Do 4sσ and 6hσ cross in CB¹⁰⁺?

An electron in ℝ³ has H = −½Δ − 6/r_A − 5/r_B in atomic units, with A and B fixed R apart. In ξ = (r_A+r_B)/R and η = (r_B−r_A)/R, the level 4sσ has axial angular momentum m = 0, 3 nodes in ξ and no node in η, and 6hσ has m = 0, no node in ξ and 5 nodes in η (the names are those of the united atom). Are their energies E(R) ever equal?

Bounds are rounded outwards (lower ones down, upper ones up). The column "apart by at least" and the percentage come from the printed bounds.

4sσ starts from charge 11's 4s as −121/32 + (605/16)R². At large R, 4sσ becomes A's n = 4 parabolic state with n₁ = 3, n₂ = 0, at −9/8. There it is about −9/8 − 5/R + 15/R².
6hσ starts from charge 11's 6h as −121/72 − 0.02612R². The levels 1sσ, 2pσ, … differ only in η nodes and never cross. At large R the first 5 go to A's n = 1 to 3 and B's n = 1 to 2, so 6hσ ends at −25/18 on B, with n = 3 and parabolic numbers n₁ = 0, n₂ = 2. There it is about −25/18 − 6/R − 54/(5R²).
These series put 4sσ lower at small R and 6hσ lower at large R.

With E = −2p²/R², 2r_Ar_B(H−E) is the sum of X = −∂(ξ²−1)∂ + p²(ξ²−1) − 11Rξ on ξ > 1 and Y = −∂(1−η²)∂ + p²(1−η²) − Rη on |η| < 1. 4sσ pairs X's fourth eigenvalue α with Y's lowest β, and 6hσ the lowest with the sixth. As α + β grows with p and vanishes at the level, a level is above a trial energy exactly when its α + β > 0 there. On Laguerre and Legendre series, X and Y are diagonal plus a sum of squares. Dropping the squares beyond a cut gives exact floors under α and β, and zeroing the coefficients beyond it gives ceilings.
At R = 2.5 and p = 2.5, 4sσ has α ≤ −3 and β ≤ 2, so α + β ≤ −1; 6hσ has α ≥ −32 and β ≥ 33, so α + β ≥ 1. So 4sσ < −2(2.5/2.5)² < 6hσ.
At R = 4 and p = 4, 4sσ has α ≥ −1 and β ≥ 3, so α + β ≥ 2; 6hσ has α ≤ −42 and β ≤ 39, so α + β ≤ −3. So 6hσ < −2(4/4)² < 4sσ.
Hence they cross between 2.5 and 4. At 4, cuts at N Laguerre and L Legendre terms give:
N | L | 6hσ | 4sσ | apart by at least | time
5 | 7 | [−3.06, −2.37] | [−1.87, −1.86] | 0.5 | 20 ms
5 | 9 | [−2.509, −2.476] | [−1.865, −1.862] | 0.611 | 20 ms

Bisecting [2.5, 4], with cuts that enclose each level to 1/30 of their difference before rounding:
R | 4sσ | 6hσ | lower | N, L (each the larger of the two levels')
3 | [−2.005, −2.003] | [−2.057, −2.055] | 6hσ | 6, 10
2.8 | [−2.040, −2.038] | [−1.986, −1.983] | 4sσ | 5, 9
2.9 | [−2.0211, −2.0210] | [−2.0182, −2.0181] | 4sσ | 6, 10
2.95 | [−2.013, −2.012] | [−2.037, −2.036] | 6hσ | 6, 10
2.92 | [−2.0176, −2.0175] | [−2.0254, −2.0253] | 6hσ | 6, 10
2.91 | [−2.0194, −2.0192] | [−2.0218, −2.0217] | 6hσ | 6, 10
2.905 | [−2.02018, −2.02016] | [−2.01992, −2.01990] | 4sσ | 6, 11
A crossing lies in [2.905, 2.91], a range of 0.17%. The product RE falls as R grows, by the virial theorem, so the energy there is between 2.91×(−2.0193)/2.905 ≥ −2.0228 and 2.905×(−2.0201)/2.91 ≤ −2.0166, using long cuts for 4sσ's floor at 2.91 and its ceiling at 2.905.

There, uncertified, 4sσ has kinetic energy 1.51, ⟨ξ⟩ = 2.07 and ⟨η⟩ = 0.80 in its eigenfunctions of X and Y, and 6hσ has 3.07, 1.65 and −0.02, so the slopes differ by 1.56/2.91 ≈ 0.54. Both have m = 0, yet the non-crossing rule fails, because α is a further conserved quantity: about −2.40 for 4sσ and −34.3 for 6hσ.

Since RE falls, on a stretch [x, y] the difference 4sσ − 6hσ is at least (y × 4sσ's floor at y − x × 6hσ's ceiling at x)/y:
on [5.7, 8], (5.7×2.68 − 8×1.59)/8 ≥ 0.319;
on [4, 5.7], (4×2.47 − 5.7×1.71)/5.7 ≥ 0.0233.
That excludes a crossing from 4 to 8.